The dipole moment μ_z of barbituric acid from energy bounds alone

Barbituric acid, C₄H₄N₂O₃, has the SMILES O=C1CC(=O)NC(=O)N1, whose order numbers its heavy atoms. Its heavy atoms are held planar, with these (x, y, z) in Å and their images under x → −x and y → −y: O1 (0, −2.39, −1.10), C2 (0, −1.30, −0.57), C3 (0, 0, −1.35), N6 (0, 1.17, 0.82), C7 (0, 0, 1.57), O8 (0, 0, 2.78), H on C3 (0.87, 0, −2.01). The other hydrogens lie on the outer bisectors, with N–H = 1.01 Å. π means odd in x. Ĥ is the Coulomb Hamiltonian of 8 of its 12 valence π electrons (58 electrons in all are frozen) in 8 orbitals: π₃² π₄² π₅² π₆² of Hartree–Fock (RHF) in cc-pVDZ, and the 4 virtual π combinations closest to the STO-3G space. Its rounded integrals define a finite-basis problem, not the continuum one. Energies are in mEh, with totals counted from E(RHF) = −487.399 Eh. The Fock levels are π₃ −604, π₄ −531 (19% each on O1 and O5), π₅ −454 (32% each on N6 and N9), π₆ −447 (38% on O8), π₇ 175 (24% on C7), π₈ 229 (31% each on C2 and C4), π₉ 308 (38% on C7) and π₁₀ 610. Percentages are uncertified weights of orbitals on atoms and, below, of vectors in excitations i → a of the RHF determinant (only the largest are listed).

ψ is the lowest of 900 ¹A₁ states (in C₂v), and A is the dipole moment μ_z, Σqz over all charges q, about the centre of nuclear charge (in D). Operators are projected on these states. Enclose ⟨A⟩ in ψ from the concavity of the lowest energy of Ĥ + λA, using a sharp floor under the second level and these trial states, found anew at each λ in fixed orbitals: Ritz vectors in the Hartree–Fock determinant's Krylov spaces. Bounds are rounded outwards. Widths are taken from the printed bounds; other table entries, intermediate steps and diagnostics use unrounded values.

As exceptions, the worked example's bounds on ⟨A⟩, its δ, each λ* and ratios quoted in the text come from the printed numbers. The Ritz bound U is rounded up, and Temple's L down.

Shell by shell, RHF gives −1.715 (frozen electrons) + 2×2.494 (π₃) + 2×2.567 (π₄) − 2×0.028 (π₅) − 2×4.394 (π₆) ≈ −0.44. A's spectrum lies between A₋ = −32.8 and A₊ = 47.5. With ψ as a trial state, the lowest ¹A₁ level of Ĥ + λ(A + 0.4) obeys E₀(λ) ≤ E₀(0) + λ(⟨A⟩ + 0.4). So ⟨A⟩ is enclosed by a Ritz bound U ≥ E₀(0) and Temple's L = E − σ²/(β − E) ≤ E₀(±λ), where E and σ are a trial state's mean energy and spread. β is the second level (at λ = 0, 77% π₆ → π₇) rounded down, and is proved by an untimed Cholesky factorization after lifting the lowest state. λ is in mEh per D.

Krylov 4 (4 functions) has U = −46.08. At λ = 5, L = −49.119 − 26.997²/(365 + 49.119) ≈ −50.88, so ⟨A⟩ ≥ −0.4 + (−50.88 + 46.08)/5 ≈ −1.4. At λ = −5, L = −46.642 − 22.600²/(343 + 46.642) ≈ −47.96, so ⟨A⟩ ≤ −0.4 + (−46.08 + 47.96)/5 ≈ 0.0.
λ | E | σ | β | L | ⟨A⟩
−20 | −74.89 | 55.8 | 235 | −84.96 | ≤ 1.6
−10 | −51.18 | 30.8 | 313 | −53.78 | ≤ 0.4
−5 | −46.64 | 22.6 | 343 | −47.96 | ≤ 0.0
−2 | −45.87 | 21.0 | 356 | −46.97 | ≤ 0.1
−1 | −45.90 | 21.2 | 360 | −47.01 | ≤ 0.6
0 | −46.09 | 21.6 | 362 | −47.24 | –
1 | −46.42 | 22.3 | 365 | −47.63 | ≥ −2.0
2 | −46.89 | 23.2 | 366 | −48.20 | ≥ −1.5
5 | −49.12 | 27.0 | 365 | −50.88 | ≥ −1.4
10 | −55.50 | 34.6 | 347 | −58.49 | ≥ −1.7
20 | −77.40 | 50.9 | 262 | −85.03 | ≥ −2.4

Summed over excited states, the uncertified curvature −E₀″(0) is χ = 2×5.08²/409 (77% π₆ → π₇) + 2×1.19²/463 (68% π₅ → π₈) + 2×1.75²/510 (66% π₆ → π₉) + … ≈ 0.153. If the uncertainty δ = U − L(0) = 1.16 and χ stayed constant, ±λ would give a width of 2δ/λ + χλ, which is least, 1.2, at λ* = √(2.32/0.153) ≈ 3.9. Of the actual 1.4, rounding aside, about 58% comes from curvature, 31% from the errors of L and the rest from the error of U. Upper bounds E cannot replace L: doing so at λ = ±0.2 would claim [−0.671, −0.642], and miss the true −0.684.

For each trial space, trying round λ in a range set by λ*, the excitation gap and A's spread, and with the width in units of 0.247, the distance from RHF's −0.437 to the uncertified true −0.684:
trial | dimension | ms each | δ | λ* | best λ tried | lower | upper | width
RHF | 1 | <0.1 | 130 | 41 | ±20 | −13 | 13 | 110
Krylov 2 | 2 | 0.9 | 14 | 14 | ±10 | −3.2 | 1.8 | 20
Krylov 4 | 4 | 2 | 1.2 | 3.9 | ±5 | −1.4 | 0.0 | 5.7
Krylov 6 | 6 | 2 | 0.13 | 1.3 | ±1 | −0.91 | −0.48 | 1.7
Krylov 8 | 8 | 3 | 0.0099 | 0.36 | ±0.5 | −0.75 | −0.62 | 0.53
Krylov 12 | 12 | 5 | 0.00017 | 0.047 | ±0.05 | −0.692 | −0.676 | 0.065

From Krylov 4 to Krylov 12, δ shrinks 7100-fold and the width 88-fold. The RHF value, −0.4373, is first excluded by Krylov 6, and Krylov 12 proves that correlation in this space lowers ⟨A⟩ by 0.238 to 0.255 D. ⟨A⟩ is negative, as Krylov 6 is the first to prove. Of the uncertified shift, −0.247, changes of occupation (chiefly π₃ −0.023, π₄ −0.027, π₆ −0.028, π₇ +0.036 and π₈ +0.040) supply 0.094. The other −0.341 is off-diagonal, A_pq times the density matrix, with its largest terms from π₃–π₅ (2×3.86×(−0.0178) ≈ −0.14), π₆–π₇ (2×3.33×(−0.0196) ≈ −0.13) and π₅–π₈ (2×2.16×(−0.0247) ≈ −0.11).